Is there a gap in a qutrit chain with the move 02 ↔ 11?

Each site of an infinite chain has the states |0⟩, |1⟩, |2⟩, and H = Σhᵢ, where hᵢ acts on 2 consecutive sites as P₁ + 2P₂, with orthogonal projectors on
P₁: |02⟩ − 3|11⟩
P₂: |21⟩
Bound Δ, the infimum of the positive spectrum over all finite defects and domain walls between zero-energy states.

All bounds are rounded outwards (lower ones down, upper ones up). The percentage width comes from the printed bounds.

The moves conserve the count N(1) + 2N(2). Up to period 3, the repeating patterns on which no term acts are 0, 2, 01, 001 and 012.

Upper bounds. H maps a finite defect in such patterns only to other shapes and positions of it, and any positive level among these is at least Δ. A search of thousands of defects for low levels gave these examples:
- …000 222… and …000 11 222… form a closed class, which stays in place. On it 10H = [[1,−3], [−3,9]]. Here there is 1 zero mode, and the next level is 1.
- …222 0 222… and …222 11 222… form a closed class, which stays in place. On it 10H = [[1,−3], [−3,29]]. Here the lowest level is (15 − √205)/10 ≤ 0.06822.
- …000 21 000…, …000 111 000… and …000 102 000… form a closed class, which stays in place. On it 10H = [[21,−3,0], [−3,18,−3], [0,−3,1]]. Here the lowest level is at most 0.0473322, a root of 100x³ − 400x² + 399x − 18.

On 3 sites, h₁+h₂ splits the strings on which it acts into connected classes:
002 011 (and 2 more with this spectrum): [[1,−3], [−3,9]]/10, eigenvalues 0, 1
021 102 111: [[21,0,−3], [0,1,−3], [−3,−3,18]]/10, characteristic polynomial 100x³ − 400x² + 399x − 18, eigenvalues 0.0473, 1.66, 2.30
121 (and 3 more with this spectrum): 2
202 211: [[1,−3], [−3,29]]/10, characteristic polynomial 5x² − 15x + 1, eigenvalues (15 − √205)/10, (15 + √205)/10

Lower bounds. Let εₘ be the least nonzero level of m consecutive terms with open ends. Terms more than 1 apart commute, so their products are ≥ 0, and ‖h‖ ≤ 2. Squaring the block and adding its translates, as Knabe did, then gives Δ ≥ (mεₘ − 2)/(m − 1), which no length below makes positive. More flexibly, a semidefinite program makes Σᵢⱼhᵢhⱼ/(m − |i − j|) − γΣhᵢ/m + Y⊗1 − 1⊗Y ≥ 0 on the block, where Y acts on the excited states of m − 1 terms, within each class of strings that they connect. Over all translates Y cancels and only distant products are missing, so H² ≥ γH and Δ ≥ γ.
m | largest matrix | εₘ ≥ | in the class of | unknowns in Y | γ | seconds
2 | 3 | 0.0473 | 021 | 2 | fails (≈ −0.98) | 0.02
3 | 5 | 0.0473 | 0021 | 16 | 0.0473321 | 0.1
4 | 8 | 0.0473 | 00021 | – | not run | 0.04
5 | 13 | 0.0473 | 000021 | – | not run | 0.1
6 | 21 | 0.0473 | 0000021 | – | not run | 0.3
7 | 34 | 0.0473 | 00000021 | – | not run | 0.7

What mattered at m = 3. Each version of that inequality is limited by a worst block state (uncertified), whose products at distance 0, 1, … add up to about the best γ, in units of its energy. With Y = 0 it has 19, 50, 31% of its energy on successive terms (averaged over degenerate states), whereas Y forces equal shares.
version | % of its energy in the leading parts of h | products by distance | γ
Y = 0 | P₁: 62, P₂: 38 | 1.379, −1.953, ≈0 | none
no products beyond distance 1 | P₁: 67, P₂: 33 | 1.3337, −1.2895 | 0.0441
full | P₁: 97, P₂: 3 | 1.0270, −0.9796, ≈0 | 0.0473321

So 0.0473321 ≤ Δ ≤ 0.0473322, a width of under 0.001% of the upper bound.